Barta bounds for the 3dσ level of ClC²²⁺ at R = 0.25

An electron in ℝ³ has H = −½Δ − 17/r_A − 6/r_B in atomic units, with A and B fixed 0.25 apart. With ξ = (r_A+r_B)/0.25 and η = (r_B−r_A)/0.25, 3dσ is f(ξ)g(η), where f has no node and g has 2 nodes. We enclose its energy E without any integral.

Bounds are rounded outwards (lower ones down, upper ones up). Gaps come from the printed bounds.

For E = −32p², 2r_Ar_B(H−E) acts on fg as the sum of
X = −(ξ²−1)∂² − 2ξ∂ + p²(ξ²−1) − 5.75ξ and Y = −(1−η²)∂² + 2η∂ + p²(1−η²) − 2.75η.
X's lowest eigenvalue α and Y's third β grow with p and cancel at 3dσ, so α + β ≥ 0 at some p proves E ≥ −32p². Barta's inequality, applied between the nodes, keeps them within the ranges of Xf/f and Yg/g for trial functions with the right numbers of nodes. These ratios have poles unless Xf and Yg vanish at the nodes.

From below, take p = 1.02, t = (ξ−1)/(ξ+1) in [0,1), and f = (ξ+1)^(1.82) e^(−1.02ξ)h(t). Then Xf/f has the term (2.04×2.82 − 5.75)ξ ≥ 0.0028, and the rest is −5.5328 − 3.3124t − [t(1−t)²h″ + (1 − 2.44t − 2.64t²)h′]/h. Put h = exp(∫v dt) with v = 0.76. That makes the rest
−6.2928 − 2.0356t + 3.1616t² − 0.5776t³,
whose turning and end values are −6.29280 at t = 0, −6.64285 at 0.36 and −5.74440 at 1. Adding the ξ term's 0.0028, α ≥ −6.6401.
Put g = (η+0.41)(η−0.71)exp(∫v dη) with v = ℓ + (η+0.41)(η−0.71)(−0.01), where ℓ ≈ 0.45085 + 0.12399η has the least degree that makes Yg vanish at −0.41 and 0.71. Then Yg/g = 1.0404 − 2.75η − 1.0404η² − (1−η²)(0.33289 + 0.09525η + 0.00705η² − 0.00254η³ + 0.0001η⁴) + 2η(0.45376 + 0.12699η − 0.01η²) − (−5.93523 − 1.91779η − 0.50198η² + 0.04η³), the last bracket coming from differentiating the factor (η+0.41)(η−0.71). That is
6.64274 − 0.01995η + 0.04140η² + 0.03779η³ + 0.00695η⁴ − 0.00254η⁵ + 0.0001η⁶,
whose turning and end values are 6.67589 at η = −1, 6.64071 at 0.19 and 6.70650 at 1. So β ≥ 6.6407, α + β ≥ 0.0006, and E ≥ −32(1.02)² ≥ −33.30. Here and below, coefficients are shown rounded, but each step and value uses the exact ones.

From above, take p = 0.9, and f = (ξ+1)^(2.19) e^(−0.9ξ)h(t). Then Xf/f has the term (1.8×3.19 − 5.75)ξ ≤ −0.008, and the rest is −6.132 − 4.796t − [t(1−t)²h″ + (1 − 1.22t − 3.38t²)h′]/h. Put h = exp(∫v dt) with v = 1.05. That makes the rest
−7.182 − 4.618t + 5.754t² − 1.103t³,
whose turning and end values are −7.182 at t = 0, −8.196 at 0.46 and −7.148 at 1. Adding the ξ term's −0.008, α ≤ −7.15.
Put g = (η+0.4)(η−0.71)exp(∫v dη) with v = ℓ + (η+0.4)(η−0.71)(−0.01), where ℓ ≈ 0.463 + 0.096η has the least degree that makes Yg vanish at −0.4 and 0.71. Then Yg/g = 0.81 − 2.75η − 0.81η² − (1−η²)(0.316 + 0.072η + 0.0004η² − 0.002η³ + 0.0001η⁴) + 2η(0.466 + 0.099η − 0.01η²) − (−6.025 − 1.951η − 0.389η² + 0.04η³)
= 6.520 + 0.061η + 0.091η² + 0.014η³ + 0.0003η⁴ − 0.002η⁵ + 0.0001η⁶,
whose turning and end values are 6.539 at η = −1, 6.509 at −0.36 and 6.684 at 1. So β ≤ 6.69, α + β ≤ −0.46, and E ≤ −32(0.9)² ≤ −25.9.

At p = 1.02, α's floor −6.6401 becomes −8.85 without the coefficient 0.76. At p = 1.02, β's floor 6.6407 becomes 6.09 with the node −0.41 at −0.46, 5.99 with the node −0.41 at −0.36, 4.87 with the node 0.71 at 0.66, 5.33 with the node 0.71 at 0.76 and 6.6312 without the coefficient −0.01. Without (ξ+1)^(1.82), Xf/f would fall like −3.71ξ and give no bound.

Tuning p, the nodes and the polynomials in the two exponents, of the listed degrees in t and η, gives these bounds on E. It starts from a fit to the finite-difference results below. The slack is how far the floors lie under α and β at the true p.
degrees | lower | upper | gap/(−E) | slack under α, β | time
0, 2 | −45.3 | −22.2 | 71% | 2, 0.02 | 70 ms
0, 3 | −45.0 | −22.4 | 69% | 2, 0.0003 | 70 ms
1, 4 | −33.2 | −29.7 | 11% | 0.08, 0.0001 | 90 ms
1, 5 | −33.2 | −29.7 | 11% | 0.08, 8×10⁻⁶ | 0.1 s
2, 6 | −32.84 | −32.54 | 0.92% | 0.03, <10⁻⁶ | 0.1 s
3, 8 | −32.690 | −32.635 | 0.17% | 0.002, <10⁻⁶ | 0.1 s
4, 10 | −32.6814 | −32.6743 | 0.022% | 0.0007, <10⁻⁶ | 0.1 s

Finite differences, uncertified, give E ≈ −32.6771 and α = −β ≈ −6.657, with g vanishing at η ≈ −0.409 and 0.709.